Three lower bounds compared for a quadratic-plus-quartic potential in two dimensions

(a) A particle in two dimensions has H = −∇² + V with V = 2r⁴ + r² (ħ²/2m = 1). E₀ is its lowest energy with angular momentum ℓ = 1. Bound E₀ by a solvable potential, by a factorization and by Temple's inequality.
(b) As in (a), with ℓ = 3.

Bounds are rounded outwards (lower ones down, upper ones up), and energy variances are rounded up. Gaps, percentages and ratios of misses come from the rounded numbers as printed.

(a) Writing ψ = re^(iθ)f(r) makes f a radial function in 4 dimensions, with ∇²f = f″ + 3f′/r and weight r³.

The harmonic potential V₀ = 4r² has levels eₙ = 2(4n + 4). Since
  V − V₀ + 9/8 = 2r⁴ − 3r² + 9/8 = 2(r² − 3/4)² ≥ 0
min–max gives E₀ ≥ 8 − 9/8 = 55/8.

For real W(r), integrating ‖f′ + Wf‖² by parts gives H = A†A + U, with A = d/dr + W and U = V + div W − W², where div W = W′ + 3W/r (it is enough to treat f that vanish near r = 0). As A†A ≥ 0, E₀ ≥ inf U, and a number lies under U if the difference can be written with no negative term. With W = kr² + br + a, U = (2 − k²)r⁴ − 2bkr³ + (−2ak − b² + 1)r² + (5k − 2ab)r + 4b − a² + 3a/r, and inf U is largest near a = 0.216, b = 1.16 and k = 0.950. For W = 24r²/25 + 29r/25 + 21/100,
  div W = 24r/5 + 116/25 + 63/(100r) and W² = 576r⁴/625 + 1392r³/625 + 1093r²/625 + 609r/1250 + 441/10000
  U = 674r⁴/625 − 1392r³/625 − 468r²/625 + 5391r/1250 + 45959/10000 + 63/(100r)
  r(U − 38/5) = 674r⁵/625 − 1392r⁴/625 − 468r³/625 + 5391r²/1250 − 30041r/10000 + 63/100 = (r − 1/2)²[(r − 5/4)²(674r/625 + 116339/76000) + (6241/380000)(r − 243/316)²] + (1/32)(r − 243/250)² + 11/125000 ≥ 0
so E₀ ≥ 38/5 = 7.6.

Let E₁ be the next level in this sector. The harmonic potential V₀ = 25r²/4 has levels eₙ = (5/2)(4n + 4). Since
  V − V₀ + 7/2 = 2r⁴ − 21r²/4 + 7/2 = 2(r² − 21/16)² + 7/128 ≥ 0
min–max gives E₁ ≥ 20 − 7/2 = 33/2. If E₁ ≥ ρ, then (H − E₀)(H − ρ) ≥ 0, so a state of mean energy η < ρ and variance σ² gives Temple's bounds η − σ²/(ρ − η) ≤ E₀ ≤ η.

For f = (1 + r²)φ with φ = e^(−5r²/3), (H − 8)f = (2r⁶ − 73r⁴/9 + 77r²/9 − 8/3)φ. Averaging over the normalized φ², ⟨rⁿ⁺²⟩/⟨rⁿ⟩ = 3(n + 4)/20, so ⟨r²⟩ = 3/5, ⟨r⁴⟩ = 27/50, ⟨r⁶⟩ = 81/125, ⟨r⁸⟩ = 243/250, ⟨r¹⁰⟩ = 2187/1250 and ⟨r¹²⟩ = 45927/12500. Then
  ‖f‖² = ⟨r⁴ + 2r² + 1⟩ = 27/50 + 6/5 + 1 = 137/50
  (f, (H − 8)f) = ⟨2r⁸ − 55r⁶/9 + 4r⁴/9 + 53r²/9 − 8/3⟩ = 243/125 − 99/25 + 6/25 + 53/15 − 8/3 = −341/375
  ‖(H − 8)f‖² = ⟨4r¹² − 292r¹⁰/9 + 8101r⁸/81 − 12106r⁶/81 + 9433r⁴/81 − 1232r²/27 + 64/9⟩ = 45927/3125 − 35478/625 + 24303/250 − 12106/125 + 9433/150 − 1232/45 + 64/9 = 2862/3125
so η = 8 + (−341/375)/(137/50) = 15758/2055 and σ² = (2862/3125)/(137/50) − (682/2055)² < 0.225. Thus E₀ ≥ 15758/2055 − 0.225/(33/2 − 15758/2055) > 7.6426.

So 7.6426 ≤ E₀ ≤ 7.6682, a gap of 0.33% of the height above the bottom of the well. Numerically (uncertified) E₀ ≈ 7.66065. On the same scale the lower bounds 6.8750, 7.6000 and 7.6426 miss it by 10%, 0.79% and 0.24%, and the upper by 0.099%. Here Temple's inequality comes 0.06065/0.01805 ≈ 3.4 times closer than the factorization.

(b) Writing ψ = r³e^(3iθ)f(r) makes f a radial function in 8 dimensions, with ∇²f = f″ + 7f′/r and weight r⁷.

The harmonic potential V₀ = 25r²/4 has levels eₙ = (5/2)(4n + 8). Since
  V − V₀ + 7/2 = 2r⁴ − 21r²/4 + 7/2 = 2(r² − 21/16)² + 7/128 ≥ 0
min–max gives E₀ ≥ 20 − 7/2 = 33/2.

For real W(r), integrating ‖f′ + Wf‖² by parts gives H = A†A + U, with A = d/dr + W and U = V + div W − W², where div W = W′ + 7W/r (it is enough to treat f that vanish near r = 0). With W = br² + a, U = (2 − b²)r⁴ + (1 − 2ab)r² + 9br − a² + 7a/r, and inf U is largest near a = 1.27 and b = 1.40. For W = 7r²/5 + 13/10,
  div W = 63r/5 + 91/(10r) and W² = 49r⁴/25 + 91r²/25 + 169/100
  U = r⁴/25 − 66r²/25 + 63r/5 − 169/100 + 91/(10r)
  r(U − 69/4) = r⁵/25 − 66r³/25 + 63r²/5 − 947r/50 + 91/10 = (r − 7/6)²[(r − 4)²(r/25 + 31/75) + 19r/100 + 38/525] + 79r²/9450 + 67r/2160 ≥ 0
so E₀ ≥ 69/4 = 17.25.

The harmonic potential V₀ = 9r² has levels eₙ = 3(4n + 8). Since
  V − V₀ + 8 = 2r⁴ − 8r² + 8 = 2(r² − 2)² ≥ 0
min–max gives E₁ ≥ 36 − 8 = 28.

For f = φ = e^(−3r²/2), (H − 24)f = (2r⁴ − 8r²)φ. Averaging over the normalized φ², ⟨rⁿ⁺²⟩/⟨rⁿ⟩ = (n + 8)/6, so ⟨r²⟩ = 4/3, ⟨r⁴⟩ = 20/9, ⟨r⁶⟩ = 40/9 and ⟨r⁸⟩ = 280/27. Then
  (f, (H − 24)f) = ⟨2r⁴ − 8r²⟩ = 40/9 − 32/3 = −56/9
  ‖(H − 24)f‖² = ⟨4r⁸ − 32r⁶ + 64r⁴⟩ = 1120/27 − 1280/9 + 1280/9 = 1120/27
so η = 24 − 56/9 = 160/9 and σ² = 1120/27 − (56/9)² = 224/81. Thus E₀ ≥ 160/9 − (224/81)/(28 − 160/9) = 1208/69 > 17.507.

So 17.507 ≤ E₀ ≤ 17.778, a gap of 1.5% of the height above the bottom of the well. Numerically (uncertified) E₀ ≈ 17.6415. On the same scale the lower bounds 16.500, 17.250 and 17.507 miss it by 6.5%, 2.2% and 0.76%, and the upper by 0.77%. Here Temple's inequality comes 0.3915/0.1345 ≈ 2.9 times closer than the factorization.